Four electrons on a ring with a barrier

Four electrons (ħ = m = 1) move in the continuum on a ring of circumference 10, with −5 ≤ x ≤ 5, in the potential v(x) = χ[−0.5, 0.5], where χ is 1 on its interval and 0 elsewhere. They have the softened Coulomb repulsion w(r) = 2/√(r² + 0.0625) along the chord r = (10/π)|sin(πΔx/10)|. E is the lowest singlet without flux. What does a flux Φ of half a quantum do?

Bounds, including those on w and one-electron levels, are rounded outwards (lower ones down, upper ones up). Gaps come from the printed numbers.

The lowest one-electron levels are:
Φ | orbital | free wavenumber | energy to first order in v | certified at least
0 | 1 | 0 | 0 + 0.100 | 0.038
0 | 2, 3 | ±(1/5)π | 0.197 + 0.100 ± 0.094 | 0.202, 0.348
0 | 4, 5 | ±(2/5)π | 0.790 + 0.100 ± 0.076 | 0.810, 0.979
½ | 1, 2 | ±(1/10)π | 0.049 + 0.100 ± 0.098 | 0.050, 0.154
½ | 3, 4 | ±(3/10)π | 0.444 + 0.100 ± 0.086 | 0.456, 0.622
Dropping w gives E ≥ 2 × 0.038 + 2 × 0.202 = 0.480, and w ≥ w(10/π) ≥ 0.626 for each of six pairs raises that to 4.236.

A preliminary trial state gives E ≤ 6.84. Bazley's inequality w ≥ P[P(w + c)⁻¹P]⁻¹P − c holds for any projection P and shift c > 0. If P keeps the orbital products with energy under the cutoff 6.84 + 6c, all others stay at or above 6.84, and a finite matrix gives the bound. Projected singly, the pairs in the orbitals (1,1,2,2), even or odd under exchange, would trade means for harmonic means:
pair | number | ⟨w⟩ | 1/⟨1/(w + 0.05)⟩ − 0.05
(1,1) even | 1 | 1.825 | 1.101
(1,2) odd | 3 | 1.595 − 0.797 ≈ 0.798 | 0.743
(1,2) even | 1 | 1.595 + 0.797 ≈ 2.392 | 1.464
(2,2) even | 1 | 1.845 | 1.020
First order is about 0.480 + 1.825 + 3 × 0.798 + 2.392 + 1.845 ≈ 8.936. The cutoff 7.14 keeps 473 singlets and gives 6.716. The best trial state's main configurations in the first eight orbitals have these uncertified weights.
orbitals | energy | in that matrix's lowest state | in the best trial state
(2,2,3,3) | 2 × 0.202 + 2 × 0.348 = 1.100 | 0.2078 | 0.2027
(1,1,2,2) | 2 × 0.038 + 2 × 0.202 = 0.480 | 0.1433 | 0.1481
(1,2,3,4) | 0.038 + 0.202 + 0.348 + 0.810 = 1.398 | 0.1238 | 0.1243
(1,2,2,3) | 0.038 + 2 × 0.202 + 0.348 = 0.790 | 0.1176 | 0.1166
(1,1,4,4) | 2 × 0.038 + 2 × 0.810 = 1.696 | 0.0873 | 0.0870
(1,2,2,5) | 0.038 + 2 × 0.202 + 0.979 = 1.421 | 0.0665 | 0.0667
(1,1,3,3) | 2 × 0.038 + 2 × 0.348 = 0.772 | 0.0729 | 0.0643
all others | – | 0.1808 | 0.1903

Rayleigh–Ritz gives upper bounds, and gaps are relative to w's effect, 6.25.
c | cutoff | states | lower | upper | gap | time
0.05 | 7.14 | 473 | 6.716 | 6.738 | 0.35% | 0.31 s
0.7 | 11.04 | 1188 | 6.7253 | 6.7334 | 0.13% | 1.6 s
At the fixed cutoff 7.14, c = 0.0025 gives 6.716, c = 0.025 gives 6.716, c = 0.05 gives 6.716 and c = 0.055 gives 6.716. Altogether 6.7253 ≤ E ≤ 6.7334.

The same method encloses the other states.
state | bound without w | main orbitals and weight | lower | upper | minus E
lowest triplet at Φ = 0 | 0.626 | (1,1,2,3), 50% | 6.6981 | 6.7056 | [−0.0353, −0.0197]
lowest quintet at Φ = 0 | 1.398 | (1,2,3,4), 93% | 6.8650 | 6.8673 | [0.1316, 0.1420]
lowest singlet at Φ = ½ | 0.408 | (1,1,2,2), 44% | 6.6707 | 6.6775 | [−0.0627, −0.0478]
lowest triplet at Φ = ½ | 0.710 | (1,2,2,3), 31% | 6.7610 | 6.7689 | [0.0276, 0.0436]
lowest quintet at Φ = ½ | 1.282 | (1,2,3,4), 93% | 6.7630 | 6.7655 | [0.0296, 0.0402]
The flux lowers the ground state by between 0.0206 and 0.0349. The ground state is a triplet at Φ = 0 and a singlet at Φ = ½.

Other repulsions give:
w | ground state at Φ = 0 | at Φ = ½ | shift
0.2/√(r² + 0.0625) | singlet [1.2749, 1.2830] | singlet [1.1841, 1.1916] | [−0.0989, −0.0833]
0.5/√(r² + 0.0625) | singlet or triplet [2.331, 2.351] | singlet [2.230, 2.249] | [−0.121, −0.082]
1/√(r² + 0.0625) | triplet [3.868, 3.897] | singlet [3.802, 3.826] | [−0.095, −0.042]
3/√(r² + 0.0625) | triplet [9.3894, 9.3960] | singlet [9.3783, 9.3825] | [−0.0177, −0.0069]